Kerr modes with hopping on an infinite zigzag ladder

The a are boson annihilation operators, with no limit on the numbers n = a†a. H is the sum of h over all shifts of the site numbers by multiples of 2. Enclose the ground-state energy per cell, e₀, for
  (a) h = a₁†a₁ + a₂†a₂ + 3a₁†²a₁² + a₂†²a₂² − (6a₁ + 6a₂ + 2a₂†a₁ + 4a₃†a₁ + 2a₃†a₂ + a₄†a₂ + h.c.)
  (b) h = 4a₁†a₁ + a₂†a₂ + a₁†²a₁² + 2a₂†²a₂² − (6a₂ + a₂†a₁ + a₃†a₁ + 6a₃†a₂ + 2a₄†a₂ + h.c.)
  (c) h = 2a₁†a₁ + 2a₂†a₂ + 3a₁†²a₁² + 2a₂†²a₂² − (6a₁ + 6a₂ + 2a₂†a₁ + 4a₃†a₁ + 4a₃†a₂ + 2a₄†a₂ + h.c.)
  (d) h = −8a₂†a₂ + a₁†²a₁² + 3a₂†²a₂² − (12a₁ + a₂†a₁ + a₃†a₁ + 4a₃†a₂ + a₄†a₂ + h.c.)

(a) With |A|² = A†A, put each term that changes the n's into a square:
  2|a₁ − a₂|² = 2a₁†a₁ + 2a₂†a₂ − (2a₂†a₁ + h.c.)
  4|a₁ − a₃|² = 4a₁†a₁ + 4a₃†a₃ − (4a₃†a₁ + h.c.)
  2|a₂ − a₃|² = 2a₂†a₂ + 2a₃†a₃ − (2a₃†a₂ + h.c.)
  |a₂ − a₄|² = a₂†a₂ + a₄†a₄ − (a₄†a₂ + h.c.)
  (2/5)|−5 + 3a₁|² = 10 + (18/5)a₁†a₁ − (6a₁ + h.c.)
  3|−2 + a₂|² = 12 + 3a₂†a₂ − (6a₂ + h.c.)
Since a†²a² = n(n − 1), what is left, up to shifts, is −22 and a function of each whole number n:
  3n₁(n₁ − 1) − (73/5)n₁ ≥ −129/5, at n₁ = 3
  n₂(n₂ − 1) − 8n₂ ≥ −20, at n₂ = 4
The squares are nonnegative, so adding all this gives e₀ ≥ −339/5 = −67.8.

For an upper bound, take coherent states with α = (1.5, 2) in every cell, which replace each a and a† by its α. Then ⟨h⟩ = 2.25 + 4 + 3·5.0625 + 16 − 12·1.5 − 12·2 − 4·3 − 8·2.25 − 4·3 − 2·4 = −54.5625.

Hence −67.8 ≤ e₀ ≤ −54.5625, a gap of 24% of the trial energy's depth below the vacuum (at 0).

(b) Take
  |a₁ − a₂|² = a₁†a₁ + a₂†a₂ − (a₂†a₁ + h.c.)
  |a₁ − a₃|² = a₁†a₁ + a₃†a₃ − (a₃†a₁ + h.c.)
  6|a₂ − a₃|² = 6a₂†a₂ + 6a₃†a₃ − (6a₃†a₂ + h.c.)
  2|a₂ − a₄|² = 2a₂†a₂ + 2a₄†a₄ − (2a₄†a₂ + h.c.)
  3|−2 + a₂|² = 12 + 3a₂†a₂ − (6a₂ + h.c.)
What is left, up to shifts, is −12 and
  n₁(n₁ − 1) − 5n₁ ≥ −9, at n₁ = 3
  2n₂(n₂ − 1) − 13n₂ ≥ −28, at n₂ = 4
So e₀ ≥ −49.

For an upper bound, take coherent states with α = (1.6, 1.8) in every cell. Then ⟨h⟩ = 4·2.56 + 3.24 + 6.5536 + 2·10.4976 − 12·1.8 − 2·2.88 − 2·2.56 − 12·2.88 − 4·3.24 = −38.9712.

Hence −49 ≤ e₀ ≤ −38.9712, a gap of 26% of the trial energy's depth below the vacuum (at 0).

(c) Take
  2|a₁ − a₂|² = 2a₁†a₁ + 2a₂†a₂ − (2a₂†a₁ + h.c.)
  4|a₁ − a₃|² = 4a₁†a₁ + 4a₃†a₃ − (4a₃†a₁ + h.c.)
  4|a₂ − a₃|² = 4a₂†a₂ + 4a₃†a₃ − (4a₃†a₂ + h.c.)
  2|a₂ − a₄|² = 2a₂†a₂ + 2a₄†a₄ − (2a₄†a₂ + h.c.)
  (2/5)|−5 + 3a₁|² = 10 + (18/5)a₁†a₁ − (6a₁ + h.c.)
  (2/5)|−5 + 3a₂|² = 10 + (18/5)a₂†a₂ − (6a₂ + h.c.)
What is left, up to shifts, is −20 and
  3n₁(n₁ − 1) − (78/5)n₁ ≥ −144/5, at n₁ = 3
  2n₂(n₂ − 1) − (58/5)n₂ ≥ −114/5, at n₂ = 3
So e₀ ≥ −358/5 = −71.6.

For an upper bound, take coherent states with α = (1.6, 1.6) in every cell. Then ⟨h⟩ = 2·2.56 + 2·2.56 + 3·6.5536 + 2·6.5536 − 12·1.6 − 12·1.6 − 4·2.56 − 8·2.56 − 8·2.56 − 4·2.56 = −56.832.

Hence −71.6 ≤ e₀ ≤ −56.832, a gap of 26% of the trial energy's depth below the vacuum (at 0).

(d) Take
  (1/6)|2a₁ − 3a₂|² = (2/3)a₁†a₁ + (3/2)a₂†a₂ − (a₂†a₁ + h.c.)
  |a₁ − a₃|² = a₁†a₁ + a₃†a₃ − (a₃†a₁ + h.c.)
  (2/3)|3a₂ − 2a₃|² = 6a₂†a₂ + (8/3)a₃†a₃ − (4a₃†a₂ + h.c.)
  |a₂ − a₄|² = a₂†a₂ + a₄†a₄ − (a₄†a₂ + h.c.)
  (6/5)|−5 + 2a₁|² = 30 + (24/5)a₁†a₁ − (12a₁ + h.c.)
What is left, up to shifts, is −30 and
  n₁(n₁ − 1) − (152/15)n₁ ≥ −154/5, at n₁ = 6
  3n₂(n₂ − 1) − (35/2)n₂ ≥ −69/2, at n₂ = 3
So e₀ ≥ −953/10 = −95.3.

For an upper bound, take coherent states with α = (2.4, 1.6) in every cell. Then ⟨h⟩ = −8·2.56 + 33.1776 + 3·6.5536 − 24·2.4 − 2·3.84 − 2·5.76 − 8·3.84 − 2·2.56 = −80.2816.

Hence −95.3 ≤ e₀ ≤ −80.2816, a gap of 19% of the trial energy's depth below the vacuum (at 0).